The Neumann gap of a polyomino of 16 squares

· · · A ·
B C D E F
G H I J ·
K L M · ·
N O P · ·

With ∂ψ/∂n = 0 on the boundary of these 16 unit squares, the continuum −∇² has λ₁ = 0. Bound λ₂. Refine the bounds with high-order elements.

Bounds are rounded outwards (lower ones down, upper ones up). Widths come from the printed bounds.

Let m be the mean of ψ on a square. Over adjacent pairs, Σ(m − m′)² ≤ ∫|∇ψ|², and the variance within the squares is at most ∫|∇ψ|²/π². Adding the variances between and within them gives 1/λ₂ ≤ 1/a + 1/π², where a is the gap of the squares' graph Laplacian.

Dropping BG, CH, EJ, KL, LM, NO and OP leaves a tree. Join every pair of squares by its path. By Cauchy–Schwarz, 16/a is at most the largest total length of the paths through one link.

link | smaller side | sizes | each side's summed distances to it | total length
HI | GHKLNO | 6, 10 | 9, 18 | 6×10 + 10×9 + 6×18 = 258
DI | ABCDEF | 6, 10 | 8, 19 | 6×10 + 10×8 + 6×19 = 254
GH | GKN | 3, 13 | 3, 31 | 3×13 + 13×3 + 3×31 = 171
DE | AEF | 3, 13 | 2, 32 | 3×13 + 13×2 + 3×32 = 161
GK | KN | 2, 14 | 1, 44 | 2×14 + 14×1 + 2×44 = 130
CD | BC | 2, 14 | 1, 34 | 2×14 + 14×1 + 2×34 = 110
HL | LO | 2, 14 | 1, 34 | 2×14 + 14×1 + 2×34 = 110
IM | MP | 2, 14 | 1, 30 | 2×14 + 14×1 + 2×30 = 102
KN | N | 1, 15 | 0, 58 | 15 + 58 = 73
BC | B | 1, 15 | 0, 48 | 15 + 48 = 63
LO | O | 1, 15 | 0, 48 | 15 + 48 = 63
AE | A | 1, 15 | 0, 46 | 15 + 46 = 61
EF | F | 1, 15 | 0, 46 | 15 + 46 = 61
MP | P | 1, 15 | 0, 44 | 15 + 44 = 59
IJ | J | 1, 15 | 0, 32 | 15 + 32 = 47

So a ≥ 8/129 and λ₂ ≥ 0.0616. The full Laplacian has the diagonal (1, 2, 3, 3, 4, 1, 3, 4, 4, 2, 3, 4, 3, 2, 3, 2). With 0.266 taken off it, the pivots are 0.734, 1.73, 2.16, 2.27, 1.93, 0.216, 1.95, 2.15, 1.87, −2.64, 2.15, 2.78, 2.43, 1.16, 1.06, 0.0012. Only J's is negative, so a > 0.266 and λ₂ ≥ 0.259. From above, try a bilinear ψ with these corner values:

  ·   ·   ·  24  23   ·
 −6  −3   4  17  22  23
 −7  −5   2  10  18  24
−11  −9  −4   3  12   ·
−14 −13 −10  −9   ·   ·
−16 −15 −13 −12   ·   ·

Summed from A to P, ∫|∇ψ|² = (156 + 52 + 318 + 808 + 444 + 112 + 120 + 370 + 592 + 688 + 88 + 250 + 618 + 30 + 76 + 60)/6 = 797, ∫ψ² = (16710 + 1018 + 168 + 2848 + 10320 + 17080 + 2364 + 760 + 568 + 4504 + 5014 + 3040 + 1200 + 7584 + 5890 + 4386)/36 = 13909/6 and ∫ψ = 0. Without its mean, ψ gives λ₂ ≤ 0.344. On triangles of diameter h, Crouzeix–Raviart elements with Liu's correction, and conforming linear ones, give these lower and upper bounds:

h | edges | lower | upper | width/upper | time
1 | 106 | 0.283 | 0.344 | 18% | 10 ms
1/2 | 404 | 0.300 | 0.323 | 7.1% | 20 ms
1/4 | 1576 | 0.3066 | 0.3151 | 2.7% | 40 ms
1/8 | 6224 | 0.3090 | 0.3124 | 1.1% | 0.3 s (also bounding λ₃ to λ₆)

The finest mesh also proves λ₃ ≥ ρ = 0.737. For a normalized trial state u of energy Λ < ρ and a field σ with div σ = −Λu and σ·n = 0 on the walls, let η² = ∫|σ − ∇u|². Lehmann–Goerisch gives 1/λ₂ ≤ 1/Λ + ρη²/(Λ²(ρ − Λ)).

degree | triangles | η² | lower | upper Λ | width/upper | time
2 | 64 | 0.0060 | 0.304 | 0.315 | 3.5% | 20 ms
3 | 160, graded | 8.13×10⁻⁵ | 0.31057 | 0.31072 | 0.048% | 20 ms
4 | 256, graded | 2.24×10⁻⁶ | 0.3106503 | 0.31065425 | 0.0013% | 50 ms